Bounds on the spin states of a ligand-bridged chain of three spin-1 ions, with an extra electron

The cluster has eight orbitals and 11 electrons, with model parameters in eV:
- ions A, B and C: orbitals d₁ and d₂ at ε = −3.4; U = 4, J = 0.8
- ligands L and M: orbital p at ε = 0; no interaction
Each atom has Σ εᵢnᵢ + U Σ nᵢ↑nᵢ↓, plus Kanamori's (U − 5J/2)nᵢnⱼ − 2J Sᵢ·Sⱼ + J(c†ᵢ↑c†ᵢ↓cⱼ↓cⱼ↑ + h.c.) for each pair of its orbitals. The hopping −t Σσ (c†ᵢσ cⱼσ + h.c.) has t = 1 for A(d₁)–L(p), B(d₁)–L(p), B(d₁)–M(p) and C(d₁)–M(p).

E(S) is this finite model's lowest energy with total spin S, measured from −12.6 eV, the rounded minimum without hopping. Which spin is lowest, and how much of the Hilbert space does a proof need?

Bounds are rounded outwards (lower ones down, upper ones up, after a tiny safety margin that can shift even round values). Unless stated otherwise, differences and percentages come from the printed numbers.

Write n(s) for an atom with n electrons and spin s. The atomic multiplets used below are
- A, B and C: 2(1) at −5.2; 2(0) at −3.6 and −2; 3(1/2) at −2.2; 4(0) at 2.4
- L and M: 0 for any filling

Sort the states of spin S into classes by the multiplet on each atom, merging classes that differ by a symmetry of the bond pattern. If a state's parts have lengths xₖ, then ⟨H⟩ ≥ Σ fₖxₖ² − 2Σ τₖₗxₖxₗ, where fₖ is class k's atomic energy and τₖₗ, for l < k, is the norm of the hopping between two classes. So this comparison matrix's lowest eigenvalue bounds E(S) from below. H also conserves the parity of the electron count in each of {A(d₁), L(p), B(d₁), M(p), C(d₁)}, A(d₂), B(d₂) and C(d₂), so each parity sector can have its own matrix, and E(S) is at least the least of their bounds. Numerically a lowest state lies in (odd, odd, odd, even) for S = 1/2, (odd, odd, even, odd) for S = 3/2 and (even, odd, odd, odd) for S = 5/2. There the matrix has 52 classes for S = 1/2, 25 classes for S = 3/2 and six classes for S = 5/2, of which the table lists the main ones.

class | A L B M C | f | τ to earlier rows, S = 1/2 | τ to earlier rows, S = 3/2 | τ to earlier rows, S = 5/2 | x² at the bound, S = 1/2 | true weight
1 | 2(1) 2(0) 3(1/2) 2(0) 2(1) | 0 | no such state | – | – | – | –
2 | 3(1/2) 2(0) 2(1) 2(0) 2(1) | 0 | – | no such state | – | 0.438 | 0.688
3 | 2(1) 2(0) 3(1/2) 2(0) 2(0) | 1.6 | – | – | no such state | 0.016 | 0.011
4 | 3(1/2) 2(0) 2(0) 2(0) 2(1) | 1.6 | – | – | no such state | 0.051 | 0.00009
5 | 3(1/2) 2(0) 2(1) 2(0) 2(0) | 1.6 | – | no such state | no such state | 0.034 | 0.0005
6 | 3(1/2) 1(1/2) 3(1/2) 2(0) 2(1) | 3 | 1.00 to 2, 1.00 to 3, 1.00 to 4 | 1.41 to 1, 1.00 to 3, 1.00 to 4 | 1.41 to 1, 1.00 to 2 | 0.086 | 0.076
7 | 3(1/2) 2(0) 2(1) 1(1/2) 3(1/2) | 3 | 1.00 to 2, 1.00 to 5 | no such state | 1.00 to 2 | 0.137 | 0.079
8 | 3(1/2) 2(0) 3(1/2) 1(1/2) 2(1) | 3 | 1.00 to 2, 1.00 to 4 | 1.00 to 4 | 1.00 to 2 | 0.065 | 0.063
9 | 3(1/2) 2(0) 2(0) 2(0) 2(1) | 3.2 | no such state | 1.00 to 6, 1.00 to 8 | no such state | – | –
10 | 2(1) 2(0) 4(0) 1(1/2) 2(1) | 4.6 | no such state | 1.41 to 1 | no such state | – | –
11 | 3(1/2) 2(0) 2(0) 1(1/2) 3(1/2) | 4.6 | 1.00 to 4 | 1.00 to 4 | no such state | 0.016 | 0.001
12 | 4(0) 1(1/2) 2(1) 2(0) 2(1) | 4.6 | 1.00 to 2 | no such state | no such state | 0.022 | 0.034
13 | 3(1/2) 1(1/2) 3(1/2) 1(1/2) 3(1/2) | 6 | 1.00 to 6, 1.41 to 7, 1.22 to 11 | 1.41 to 6, 1.22 to 11 | 1.41 to 6, 1.41 to 7 | 0.027 | 0.009
14 | 3(1/2) 2(0) 3(1/2) 0(0) 3(1/2) | 6 | 1.22 to 7, 1.22 to 8, 0.707 to 11 | 1.22 to 8, 0.707 to 11 | no such state | 0.016 | 0.009
the rest | … | … | … | … | … | 0.092 | 0.029

With their entries unrounded, the whole matrices' lowest eigenvalues are at least −1.613, −1.357 and −1.095. Next, keep all states below a cut in f. Alone they give an upper bound. Keeping their coupling to the rest, whose own block is replaced by floors from its comparison matrix, gives a lower bound. For S = 1/2 the cuts keep 12, 36, 324, 834 and 1002 of 1008 states. The last row is a verified diagonalization, and the others took 6.8 s in all.

method | E(1/2) | E(3/2) | E(5/2)
classes by charge alone | ≥ −2.492 | ≥ −2.340 | ≥ −1.348
classes by multiplet | ≥ −2.212 | ≥ −2.113 | ≥ −1.348
classes by multiplet and parity | ≥ −1.613 | ≥ −1.564 | ≥ −1.095
cut at 1 eV | [−1.613, 0.001] | [−1.564, 0.001] | [−1.095, 0.001]
cut at 3 eV | [−1.613, 0.001] | [−1.564, 0.001] | [−1.095, 0.001]
cut at 6 eV | [−1.411, −0.996] | [−1.306, −1.000] | [−1.095, −0.999]
cut at 10 eV | [−1.191, −1.180] | [−1.162, −1.148] | [−1.095, −1.094]
cut at 16 eV | [−1.191, −1.190] | [−1.162, −1.161] | [−1.095, −1.094]
all states | [−1.1903, −1.1902] | [−1.1620, −1.1619] | [−1.0941, −1.0940]

For S = 1/2 the multiplet bound in the sector shown misses the last row's upper end by 0.4228 eV, or 36% of |E(1/2)|, which measures the gain from hopping. Making the true state's couplings between classes all negative accounts for 0.4% of the unrounded slack; that part is interference around loops of classes. The ground state is a doublet, and the quartet is 28.2 to 28.4 meV higher. Given its upper bound, the rows down to the cut at 10 eV already exclude the other spins shown.

With every hopping scaled, the bound by multiplet and parity and a numerical eigenvector give these brackets.

factor | E(1/2) | E(3/2) | E(5/2) | width/|E(1/2)|
0.25 | [−0.0849, −0.0787] | [−0.0849, −0.0804] | [−0.08195, −0.08194] | 7.9%
0.5 | [−0.355, −0.306] | [−0.354, −0.310] | [−0.31319, −0.31318] | 16%
1.5 | [−3.710, −2.564] | [−3.503, −2.639] | [−2.12133, −2.12132] | 45%
2 | [−6.133, −4.399] | [−5.736, −4.457] | [−3.27492, −3.27491] | 39%